Three different atoms in a one-dimensional trap

Atoms A, B and C of masses 6, 4 and 1 move on a continuous line, each in a harmonic trap with ħ = ω = 1. Pairs repel by gδ(x − x′), with g(AB) = 2, g(AC) = 1 and g(BC) = 5. E is the lowest level of odd parity of the internal motion, without the centre of mass's ½.

Bounds are rounded outwards (lower ones down, upper ones up). Gaps come from the printed numbers.

In mass-scaled coordinates this is a plane oscillator, where a pair of reduced mass μ makes a δ line of strength γ = g√μ: 2√(12/5) = 3.0984 for AB, 1√(6/7) = 0.92582 for AC and 5√(4/5) = 4.4721 for BC. Each ordering fills a wedge of angle φ, with cos²φ = (12/5) × (6/7)/6² = 2/35 (76.17°) for BAC, cos²φ = (12/5) × (4/5)/4² = 3/25 (69.73°) for ABC and cos²φ = (6/7) × (4/5)/1² = 24/35 (34.10°) for ACB. Free levels are 2, 2, 4, 4, 4, 4, 6, 6, …, and hard cores on all three pairs give 1 + 180°/76.17° in BAC, so 2 ≤ E ≤ 3.364.

In the free states with (1, 0) and (0, 1) quanta along and across AB, √π V = 3.0984 × [[1, 0], [0, 0]] + 0.92582 × [[2/35, 0.2321], [0.2321, 33/35]] + 4.4721 × [[3/25, −0.3250], [−0.3250, 22/25]] ≈ [[3.688, −1.239], [−1.239, 4.808]], with eigenvalues 2.888 and 5.608, so first order estimates 2 + 2.888/√π = 3.629, beyond even the hard-core value.

Weinstein weakens each line by letting it act on only n Hermite modes. With G their free resolvent, each negative eigenvalue of 1/γ + G(ε) is a level lifted above ε. Take ε = 2.74 and the mode x exp(−x²/2), which leaves 1.24 for the motion across. On one line G = Γ(−0.37)/2Γ(0.13) = −0.26619. Between lines whose directions differ by θ, √π G = Σⱼ C(2j, j) 4⁻ʲ cos²ʲ⁻¹θ (cos²θ − 2j sin²θ)/(2j + 2 − ε):
AB and AC, θ = 76.17°: √(2/35) × [−1/0.74 − (32/35)/1.26 − (39/490)/3.26 − (1/175)/5.26 − 0.000382/7.26 + …], so the whole series gives G = −0.28356
AB and BC, θ = 69.73°: √(3/25) × [−1/0.74 − (41/50)/1.26 − (153/1000)/3.26 − 0.0232/5.26 − 0.00327/7.26 + …], so G = −0.40144
AC and BC, θ = 180° − 34.10°: −√(24/35) × [−1/0.74 + (1/35)/1.26 − (36/245)/3.26 − (216/1225)/5.26 − 0.161/7.26 + …], so G = 0.68727.
On AB, AC and BC, 1/γ + G = [[0.32275 − 0.26619, −0.28356, −0.40144], [−0.28356, 1.08012 − 0.26619, 0.68727], [−0.40144, 0.68727, 0.22361 − 0.26619]], with eigenvalues −0.522, −6.7×10⁻⁵ and 1.35. Of two free levels under 2.74, none can stay, so E ≥ 2.74. At 2.79, [[0.116, −0.276, −0.390], [−0.276, 0.873, 0.648], [−0.390, 0.648, 0.017]] lifts one of two, too few.

Rayleigh–Ritz with polynomials in each wedge's polar coordinates gives upper bounds. Gaps are relative to the shift from 2, about 0.745.
n | trial functions | lower | upper | gap | time
1 | 6 | 2.74 | 2.91 | 23% | 70 ms
2 | 18 | 2.7446 | 2.7478 | 0.43% | 80 ms
4 | 60 | 2.74529 | 2.74544 | 0.020% | 0.10 s
8 | 126 | 2.745397 | 2.745423 | 0.0035% | 0.16 s
16 | 270 | 2.7454169 | 2.7454217 | 0.00064% | 0.32 s
32 | 432 | 2.74542070 | 2.74542162 | 0.00012% | 1.2 s
So 2.74542070 ≤ E ≤ 2.74542162. Eight modes give 2.087 without AB (whose trial ⟨V⟩ is 0.164), 2.448 without AC (whose trial ⟨V⟩ is 0.172) and 2.322 without BC (whose trial ⟨V⟩ is 0.008).

The same methods enclose the other low levels of this symmetry.
level | free | bounds (lower at n = 8) | all cores hard
second | 2 | [3.197473, 3.197520] | 1 + 180°/69.73° ≈ 3.581 in ABC
third | 4 | [4.463886, 4.463896] | 3 + 180°/76.17° ≈ 5.363 in BAC
fourth | 4 | [4.684671, 4.684746] | 3 + 180°/69.73° ≈ 5.581 in ABC
fifth | 4 | [5.13700, 5.13719] | 1 + 360°/76.17° ≈ 5.726 in BAC
sixth | 4 | [5.308285, 5.308287] | 1 + 360°/69.73° ≈ 6.163 in ABC

Scaling all couplings:
g(AB), g(AC), g(BC) | lower at n = 16 | upper
0.2, 0.1, 0.5 | 2.1458714 | 2.1458715
1, 0.5, 2.5 | 2.5109789 | 2.5109807
4, 2, 10 | 2.9700640 | 2.9700725
20, 10, 50 | 3.268038 | 3.268050